Testing seven moments of three qubits

X, Y, Z are Pauli matrices. Does any state have these means?
  (a) ⟨Z₁X₃⟩ = 0, ⟨Z₁Z₃⟩ = −0.2, ⟨X₁Z₂X₃⟩ = 0.2, ⟨X₁Z₂Z₃⟩ = −0.8, ⟨Y₁Y₂X₃⟩ = −0.4, ⟨Y₁Y₂Z₃⟩ = 0.4, ⟨Y₁Z₂Y₃⟩ = 0.2
  (b) ⟨Z₁X₃⟩ = 0.1, ⟨Z₁Z₃⟩ = −0.9, ⟨X₁Z₂X₃⟩ = 0.1, ⟨X₁Z₂Z₃⟩ = 0.7, ⟨Y₁Y₂X₃⟩ = 0.1, ⟨Y₁Y₂Z₃⟩ = 0.5, ⟨Y₁Z₂Y₃⟩ = −0.2
  (c) ⟨Z₁X₃⟩ = −0.1, ⟨Z₁Z₃⟩ = −0.6, ⟨X₁Z₂X₃⟩ = 0, ⟨X₁Z₂Z₃⟩ = 0.9, ⟨Y₁Y₂X₃⟩ = −0.1, ⟨Y₁Y₂Z₃⟩ = 0.5, ⟨Y₁Z₂Y₃⟩ = 0.3
  (d) ⟨Z₁X₃⟩ = −0.1, ⟨Z₁Z₃⟩ = 0.8, ⟨X₁Z₂X₃⟩ = −0.1, ⟨X₁Z₂Z₃⟩ = 0.3, ⟨Y₁Y₂X₃⟩ = 0.4, ⟨Y₁Y₂Z₃⟩ = 0.3, ⟨Y₁Z₂Y₃⟩ = 0.1

(a) For A = x₁·Z₁Z₂ + x₂·iY₁X₃ + x₃·iY₁Z₃ + x₄·iX₁Y₃ + x₅·Y₂Y₃ with real x, every state has ⟨A†A⟩ = xᵀMx ≥ 0. Here Mᵢⱼ is the real part of ⟨Oᵢ†Oⱼ⟩, for the operators O in A:
  M₁₁ = 1; M₁₂ = ⟨X₁Z₂X₃⟩; M₁₃ = ⟨X₁Z₂Z₃⟩; M₁₄ = −⟨Y₁Z₂Y₃⟩; M₁₅ = 0
  M₂₂ = 1; M₂₃ = 0; M₂₄ = ⟨Z₁Z₃⟩; M₂₅ = ⟨Y₁Y₂Z₃⟩
  M₃₃ = 1; M₃₄ = −⟨Z₁X₃⟩; M₃₅ = −⟨Y₁Y₂X₃⟩
  M₄₄ = 1; M₄₅ = 0
  M₅₅ = 1
With the given numbers, M = [[1, 0.2, −0.8, −0.2, 0], [0.2, 1, 0, −0.2, 0.4], [−0.8, 0, 1, 0, 0.4], [−0.2, −0.2, 0, 1, 0], [0, 0.4, 0.4, 0, 1]]. No principal 2 × 2 minor is negative. Completing squares,
  5xᵀMx = (1/5)(−4x₁ + 5x₃ + 2x₅)² + (1/5)(−x₁ − x₂ + 5x₄)² + (2/5)(2x₁ + x₂ + 2x₅)² + (2/55)(11x₂ + 3x₅)² + (25/11)x₅².

No square has a negative coefficient, which proves nothing by itself. But the means are those of 2|↑↑↑⟩ + |↑↓↓⟩ − 2|↓↑↑⟩ − |↓↓↑⟩ (with Z = 1 on ↑), of squared norm 10.

(b) With the given numbers, M = [[1, 0.1, 0.7, 0.2, 0], [0.1, 1, 0, −0.9, 0.5], [0.7, 0, 1, −0.1, −0.1], [0.2, −0.9, −0.1, 1, 0], [0, 0.5, −0.1, 0, 1]]. Completing squares,
  10xᵀMx = (1/10)(5x₂ − x₃ + 10x₅)² + (1/10)(10x₁ + x₂ + 7x₃ + 2x₄)² + (1/60)(−23x₂ − 6x₃ + 24x₄)² + (1/440)(−25x₂ + 44x₃)² − (749/264)x₂².

The squared forms are independent, so a negative coefficient makes xᵀMx negative for some x, and no state has these means. For example, A = Z₁Z₂ − 2iY₁X₃ − iY₁Z₃ − 2iX₁Y₃ + Y₂Y₃ demands 11 − 4⟨X₁Z₂X₃⟩ − 2⟨X₁Z₂Z₃⟩ + 4⟨Y₁Z₂Y₃⟩ + 8⟨Z₁Z₃⟩ − 4⟨Y₁Y₂Z₃⟩ − 4⟨Z₁X₃⟩ + 2⟨Y₁Y₂X₃⟩ ≥ 0, but 11 − 4·0.1 − 2·0.7 + 4·(−0.2) + 8·(−0.9) − 4·0.5 − 4·0.1 + 2·0.1 = −1.

(c) With the given numbers, M = [[1, 0, 0.9, −0.3, 0], [0, 1, 0, −0.6, 0.5], [0.9, 0, 1, 0.1, 0.1], [−0.3, −0.6, 0.1, 1, 0], [0, 0.5, 0.1, 0, 1]]. Completing squares,
  10xᵀMx = (1/10)(10x₁ + 9x₃ − 3x₄)² + (1/10)(10x₂ − 6x₄ + 5x₅)² + (1/30)(2x₃ + 6x₄ + 15x₅)² + (1/430)(33x₃ + 43x₄)² − (494/645)x₃².

No state has these means: A = 3Z₁Z₂ + iY₁X₃ − 3iY₁Z₃ + 2iX₁Y₃ demands 23 + 6⟨X₁Z₂X₃⟩ − 18⟨X₁Z₂Z₃⟩ − 12⟨Y₁Z₂Y₃⟩ + 4⟨Z₁Z₃⟩ + 12⟨Z₁X₃⟩ ≥ 0, but 23 − 18·0.9 − 12·0.3 + 4·(−0.6) + 12·(−0.1) = −0.4.

(d) With the given numbers, M = [[1, −0.1, 0.3, −0.1, 0], [−0.1, 1, 0, 0.8, 0.3], [0.3, 0, 1, 0.1, −0.4], [−0.1, 0.8, 0.1, 1, 0], [0, 0.3, −0.4, 0, 1]]. Completing squares,
  10xᵀMx = (1/10)(3x₂ − 4x₃ + 10x₅)² + (1/10)(10x₁ − x₂ + 3x₃ − x₄)² + (1/750)(15x₂ + 75x₃ + 13x₄)² + (1/21750)(435x₂ + 382x₄)² + (86/29)x₄².

The means pass, and are those of 2|↑↑↑⟩ + |↑↓↑⟩ + |↓↑↑⟩ − 2|↓↑↓⟩ − |↓↓↑⟩ − 3|↓↓↓⟩, of squared norm 20.